Charge transfer with three strictly correlated electrons on 9 sites of a face-centred cubic lattice

A finite lattice model has three electrons, at most one per site. With coordinates in units of 1/√2, the sites are A (2,0,0), B (1,0,1), C (3,0,1), D (0,1,1), E (2,1,1), F (1,2,1), G (2,0,2), H (1,1,2), J (2,2,2). The softened Coulomb pair energy 120/√(r² + 1) is rounded to w = 85, 69, 60, 54, 49 at squared distances r² = 1, 2, 3, 4, 5. For 0 ≤ x ≤ 0.95 the mean occupations are ρ = A 0.15, B 0.25, C 0.15, D x, E 0.35, F 0.6, G 0.25, H 0.95 − x, J 0.3. A plan is a mixture of configurations (lists of occupied sites) with these means, and V(x) is the least mean repulsion of any plan.

The pair energies are
   B  C  D  E  F  G  H  J
A 85 85 60 85 60 69 60 54
B    69 85 85 69 85 85 60
C       49 85 54 85 60 60
D          69 85 60 85 60
E             85 85 85 85
F                60 85 85
G                   85 69
H                      85

Lower bounds. For a potential u on the sites, let c be the least of repulsion minus summed u over the 84 configurations. Averaging over a plan gives V(x) ≥ c + Σ u_i ρ_i(x), a line of slope u_D − u_H. Each u below is optimal at the stated x, and a configuration that attains c is in brackets.
1. At x = 0, u = (6, 37, 0, 21, 56, 37, 31, 56, 31) has c = 205 − 99 = 106 (AFH) and Σuρ = 122.2 − 35x, so V ≥ 228.2 − 35x.
2. At x = 0.95, u = (11, 42, 0, 42, 51, 42, 17, 42, 17) has c = 174 − 70 = 104 (ADJ) and Σuρ = 104.45, so V ≥ 208.45.
3. Lines 1 and 2 cross at x ≈ 0.56, where u = (6, 40, 0, 31, 49, 40, 24, 49, 24) has c = 205 − 95 = 110 (AFH) and Σuρ = 111.8 − 18x, so V ≥ 221.8 − 18x.
4. Lines 1 and 3 cross at x ≈ 0.38, where u = (6, 40, 0, 24, 56, 40, 31, 56, 31) has c = 205 − 102 = 103 (AFH) and Σuρ = 124.75 − 32x, so V ≥ 227.75 − 32x.
5. Lines 2 and 3 cross at x ≈ 0.74, where u = (7, 38, 0, 34, 47, 40, 17, 44, 19) has c = 174 − 60 = 114 (ADJ) and Σuρ = 102.75 − 10x, so V ≥ 216.75 − 10x.
6. Lines 3 and 4 cross at x ≈ 0.43, where u = (6, 40, 0, 31, 56, 47, 31, 56, 31) has c = 205 − 109 = 96 (AFH) and Σuρ = 128.95 − 25x, so V ≥ 224.95 − 25x.
7. Lines 3 and 5 cross at x ≈ 0.63, where u = (6, 38, 0, 31, 47, 38, 20, 45, 20) has c = 205 − 89 = 116 (AFH) and Σuρ = 103.4 − 14x, so V ≥ 219.4 − 14x.
8. Lines 2 and 5 cross at x = 0.83, where u = (11, 42, 0, 42, 51, 48, 17, 48, 23) has c = 174 − 76 = 98 (ADJ) and Σuρ = 115.55 − 6x, so V ≥ 213.55 − 6x.
9. Lines 5 and 7 cross at x ≈ 0.66, where u = (6, 38, 0, 34, 47, 41, 17, 45, 20) has c = 205 − 92 = 113 (AFH) and Σuρ = 104.45 − 11x, so V ≥ 217.45 − 11x.

Upper bounds. At both ends, and wherever the highest line changes, a plan attains it:
x = 0: 0.25 FGH + 0.2 EFH + 0.15 AHJ + 0.15 CFH + 0.1 BEH + 0.1 BHJ + 0.05 BEJ costs 0.25·230 + 0.2·255 + 0.15·199 + 0.15·199 + 0.1·255 + 0.1·230 + 0.05·230 = 228.2.
Lines 1 and 4, x = 0.45/3 = 0.15: 0.25 FGH + 0.15 AFH + 0.15 BEJ + 0.15 CFH + 0.1 BHJ + 0.1 DEH + 0.05 DEJ + 0.05 EFH costs 0.25·230 + 0.15·205 + 0.15·230 + 0.15·199 + 0.1·230 + 0.1·239 + 0.05·214 + 0.05·255 = 222.95.
Lines 4 and 6, x = 2.8/7 = 0.4: 0.25 BFH + 0.2 DEJ + 0.15 AFH + 0.15 CFH + 0.1 DEG + 0.1 DGJ + 0.05 EFG costs 0.25·239 + 0.2·214 + 0.15·205 + 0.15·199 + 0.1·214 + 0.1·189 + 0.05·230 = 214.95.
Lines 6 and 3, x = 3.15/7 = 0.45: 0.25 DEJ + 0.2 BFH + 0.15 AFH + 0.15 CFH + 0.1 DEG + 0.05 BFG + 0.05 DFG + 0.05 DGJ costs 0.25·214 + 0.2·239 + 0.15·205 + 0.15·199 + 0.1·214 + 0.05·214 + 0.05·205 + 0.05·189 = 213.7.
Lines 3 and 7, x = 2.4/4 = 0.6: 0.2 DFG + 0.15 AFH + 0.15 BDJ + 0.15 CFH + 0.15 DEJ + 0.1 BEF + 0.05 DEG + 0.05 DEH costs 0.2·205 + 0.15·205 + 0.15·205 + 0.15·199 + 0.15·214 + 0.1·239 + 0.05·214 + 0.05·239 = 211.
Lines 7 and 9, x = 1.95/3 = 0.65: 0.25 DFG + 0.2 DEJ + 0.15 AFH + 0.1 BCF + 0.1 BDJ + 0.1 DEH + 0.05 BEF + 0.05 CFH costs 0.25·205 + 0.2·214 + 0.15·205 + 0.1·192 + 0.1·205 + 0.1·239 + 0.05·239 + 0.05·199 = 210.3.
Lines 9 and 5, x = 0.7: 0.25 DFG + 0.2 DEJ + 0.15 AFH + 0.1 BCF + 0.1 BDJ + 0.1 DEH + 0.05 BEF + 0.05 CDF costs 0.25·205 + 0.2·214 + 0.15·205 + 0.1·192 + 0.1·205 + 0.1·239 + 0.05·239 + 0.05·188 = 209.75.
Lines 5 and 8, x = 3.2/4 = 0.8: 0.25 DFG + 0.15 BEF + 0.15 CDF + 0.1 ADJ + 0.1 BDJ + 0.1 DEH + 0.1 DEJ + 0.05 AFH costs 0.25·205 + 0.15·239 + 0.15·188 + 0.1·174 + 0.1·205 + 0.1·239 + 0.1·214 + 0.05·205 = 208.75.
Lines 8 and 2, x = 5.1/6 = 0.85: 0.25 DFG + 0.15 ADJ + 0.15 BEF + 0.15 CDF + 0.1 BDJ + 0.1 DEH + 0.05 DEF + 0.05 DEJ costs 0.25·205 + 0.15·174 + 0.15·239 + 0.15·188 + 0.1·205 + 0.1·239 + 0.05·239 + 0.05·214 = 208.45.
x = 0.95: 0.25 DFG + 0.15 ADJ + 0.15 CDF + 0.15 DEF + 0.1 BDE + 0.1 BDJ + 0.05 BEF + 0.05 DEJ costs 0.25·205 + 0.15·174 + 0.15·188 + 0.15·239 + 0.1·239 + 0.1·205 + 0.05·239 + 0.05·214 = 208.45.
Mixing neighbouring plans attains it in between, so V is exact throughout. Its greatest sag below its end-to-end chord is 5.14, and relative to that the largest gap was 62% with 2 lines, 17% with 3 or 4, 3.4% with 5, 2.4% with 6, 2.3% with 7 and 0.73% with 8.

At a kink two potentials are optimal, so their difference stops a combination of counts n from fluctuating:
x | slope | in every optimal plan
0.15 | −35 → −32 | n(BDF) = 1
0.4 | −32 → −25 | n(DF) = 1
0.45 | −25 → −18 | n(ABCD) = 1
0.6 | −18 → −14 | 2n(ACD) + n(BEF) = 3
0.65 | −14 → −11 | n(DF) − n(G) = 1
0.7 | −11 → −10 | n(A) − n(FHJ) = −1
0.8 | −10 → −6 | n(DF) − n(CG) = 1
0.85 | −6 → 0 | n(FHJ) = 1
For any bias b between −32 and −25, V(x) − bx is least at x = 0.4.